Free energy of the spin-½ XY antiferromagnet in a field on the honeycomb lattice with third neighbours at T = 4

The infinite honeycomb lattice with third neighbours has sites A and B in each cell (x,y). The bonds are A–B, A–B(−1,0), A–B(0,−1), A–B(−1,−1), A–B(−1,1), A–B(1,−1) and their translates, where a bare letter means cell 0. Each site has Pauli matrices X, Y, Z, and H is the sum of XᵢXⱼ + YᵢYⱼ over bonds and −3 Zᵢ over sites. Bound f = −T ln tr e^(−H/T) per site.

Bounds are rounded outwards (lower ones down, upper ones up). Gaps and their scale Δ come from the printed numbers, and Δ is rounded up.

Cover the lattice with copies of a tile of N sites. The product of their Gibbs states gives Nf ≤ −T ln tr e^(−H_tile/T) + ⟨cut bonds⟩ (Gibbs–Bogoliubov). For a lower bound, put bonds related by H's symmetries in one class, and divide each coupling in the tile by the share of its class that the tiles keep. H is then the mean of that tiling's symmetric images, and as f is concave in H, Nf is at least the scaled tile's free energy.

The tile 1 = A, 2 = B has these levels, with Sᶻ = ΣZᵢ/2.
Sᶻ = 0: on ↑↓, ↓↑, [0, 2; 2, 0] gives −2, 2
Sᶻ = ±1: 0
These are without the field, which adds −6 Sᶻ.
The trace is e^(3/2) + e^(1/2) + e^(−1/2) + e^(−3/2) ≈ 6.960, and the cut bonds average zero, so f ≤ −3.8803. It lacks a class of bond, and so gives no lower bound.

The tile 1 = B(−1,0), 2 = A, 3 = B(−1,1), 4 = A(0,1), repeated by (1,0) and (0,2), has these levels.
Sᶻ = 0: on ↑↑↓↓, ↑↓↑↓, ↑↓↓↑, ↓↑↑↓, ↓↑↓↑, ↓↓↑↑, [0, 2, 0, 0, 2, 0; 2, 0, 2, 2, 0, 2; 0, 2, 0, 0, 2, 0; 0, 2, 0, 0, 2, 0; 2, 0, 2, 2, 0, 2; 0, 2, 0, 0, 2, 0] gives −4√2, 0 (×4), 4√2
Sᶻ = ±1: on ↑↑↑↓, ↑↑↓↑, ↑↓↑↑, ↓↑↑↑, [0, 2, 0, 2; 2, 0, 2, 0; 0, 2, 0, 2; 2, 0, 2, 0] gives −4, 0 (×2), 4
Sᶻ = ±2: 0
These are without the field, which adds −6 Sᶻ.
The trace is e^(3) + e^(5/2) + 2e^(3/2) + e^(1.41) + e^(1/2) + … ≈ 52.421, so f ≤ −3.9593. Scaling 1–2, 2–3, 1–4, 3–4 by 3 makes the trace e^(9/2) + e^(4.243) + e^(3) + 3e^(3/2) + 4 + … ≈ 197.88, so f ≥ −5.2877.

The tile 1 = B(0,−1), 2 = A(1,−1), 3 = B(1,−1), 4 = A, 5 = B, 6 = A(1,0), repeated by (3,0) and (1,1), has these levels.
Sᶻ = 0: −4 − 2√13, −4 (×4), 4 − 2√13, −2 (×4), 2 (×4), −4 + 2√13, 4 (×4), 4 + 2√13
Sᶻ = ±1: −4√6, −2√3 (×4), 0 (×5), 2√3 (×4), 4√6
Sᶻ = ±2: on ↑↑↑↑↑↓, ↑↑↑↑↓↑, ↑↑↑↓↑↑, ↑↑↓↑↑↑, ↑↓↑↑↑↑, ↓↑↑↑↑↑, [0, 2, 0, 2, 0, 2; 2, 0, 2, 0, 2, 0; 0, 2, 0, 2, 0, 2; 2, 0, 2, 0, 2, 0; 0, 2, 0, 2, 0, 2; 2, 0, 2, 0, 2, 0] gives −6, 0 (×4), 6
Sᶻ = ±3: 0
These are without the field, which adds −6 Sᶻ.
The trace is 2e^(9/2) + e^(3.95) + 4e^(3) + e^(2.80) + 4e^(2.37) + … ≈ 437.0, so f ≤ −4.0532. Scaling 1–2, 2–3, 1–4, 4–5, 3–6, 5–6 by 3/2 and 3–4, 2–5, 1–6 by 3 makes the trace e^(6.47) + e^(6) + e^(5.78) + e^(9/2) + 2e^(3.99) + … ≈ 1835.9, so f ≥ −5.0102.

These are the bounds from the most compact tiles found, with times that leave out that search.
N | bonds kept | f ≥ | f ≤ | time
2 | 1 of 6 | – | −3.8803 | 0.02 s
4 | 4 of 12 | −5.2877 | −3.9593 | 0.01 s
6 | 9 of 18 | −5.0102 | −4.0532 | 0.02 s
10 | 17 of 30 | −4.8397 | −4.0884 | 0.2 s
12 | 21 of 36 | −4.7789 | −4.0950 | 3 s

Now order the sites by y, then x, then letter. Give each a shield, a few earlier sites, and let h be its bonds to earlier sites plus its field. By strong subadditivity, f is at least the mean over sites of ⟨h⟩ − T[S(site and shield) − S(shield)]. Each term alone is at least −T ln λmax(R), where R is e^(−h/T) traced over the site.
A has the earlier neighbours B(−1,0), B(1,−1), B(0,−1), B(−1,−1), and R spans 2.589 to 4.442. Its shield then grows by A(1,−1).
B has the earlier neighbours A, A(1,−1), and R has eigenvalues 2.589, 2.807, 2.942, 3.160. Its shield then grows by B(−1,0), B(2,−1), B(1,−1).
So −2 ln(4.442 × 3.160) gives f ≥ −5.29. The Markov entropy decomposition instead minimizes that mean over density matrices that agree wherever their images under H's symmetries overlap, with shields grown to k sites. Its gap to the best tiling's f ≤ −4.0950 is given relative to Δ = 1.73, the most that the best lower bound lets f lie below −T ln 2.
k | unknown averages | f ≥ | gap/Δ | time
2 | 118 | −4.7573 | 38% | 0.6 s
3 | 139 | −4.5851 | 28% | 0.3 s
4 | 242 | −4.5528 | 26% | 0.7 s
5 | 932 | −4.4955 | 23% | 7 s

These are some uncertified averages in the density matrices that attain those bounds, with a dash where none of them holds the sites.
average | k = 2 | k = 3 | k = 5
⟨XX⟩ on A, B | −0.328 | −0.301 | −0.273
⟨XX⟩ on A, B(−1,−1) | −0.328 | −0.313 | −0.288
⟨Z⟩ on A | 0.421 | 0.448 | 0.459
⟨XX⟩ on B(−1,0), B(1,−1) | 0.446 | 0.395 | 0.229
⟨XX⟩ on B(−1,0), B(0,−1) | 0.448 | 0.302 | 0.231
⟨XX⟩ on B(1,−1), B(−1,−1) | 0.446 | 0.405 | 0.434
⟨XX⟩ on A(1,−1), B(−1,0) | – | −0.445 | −0.311

With translations as the only lattice symmetry, k = 4 gives −4.6204. For comparison, the high-temperature series −T ln 2 − (15/2)T⁻¹ + (121/4)T⁻³ is no bound. It is set beside the bounds on f here.
T | k = 4 ≥ | tiles ≤ | series
16 | −11.585 | −11.475 | −11.552
8 | −6.521 | −6.288 | −6.424
4 | −4.553 | −4.095 | −4.175
2 | −4.101 | −3.382 | −1.355
1 | −4.089 | −3.205 | 22.057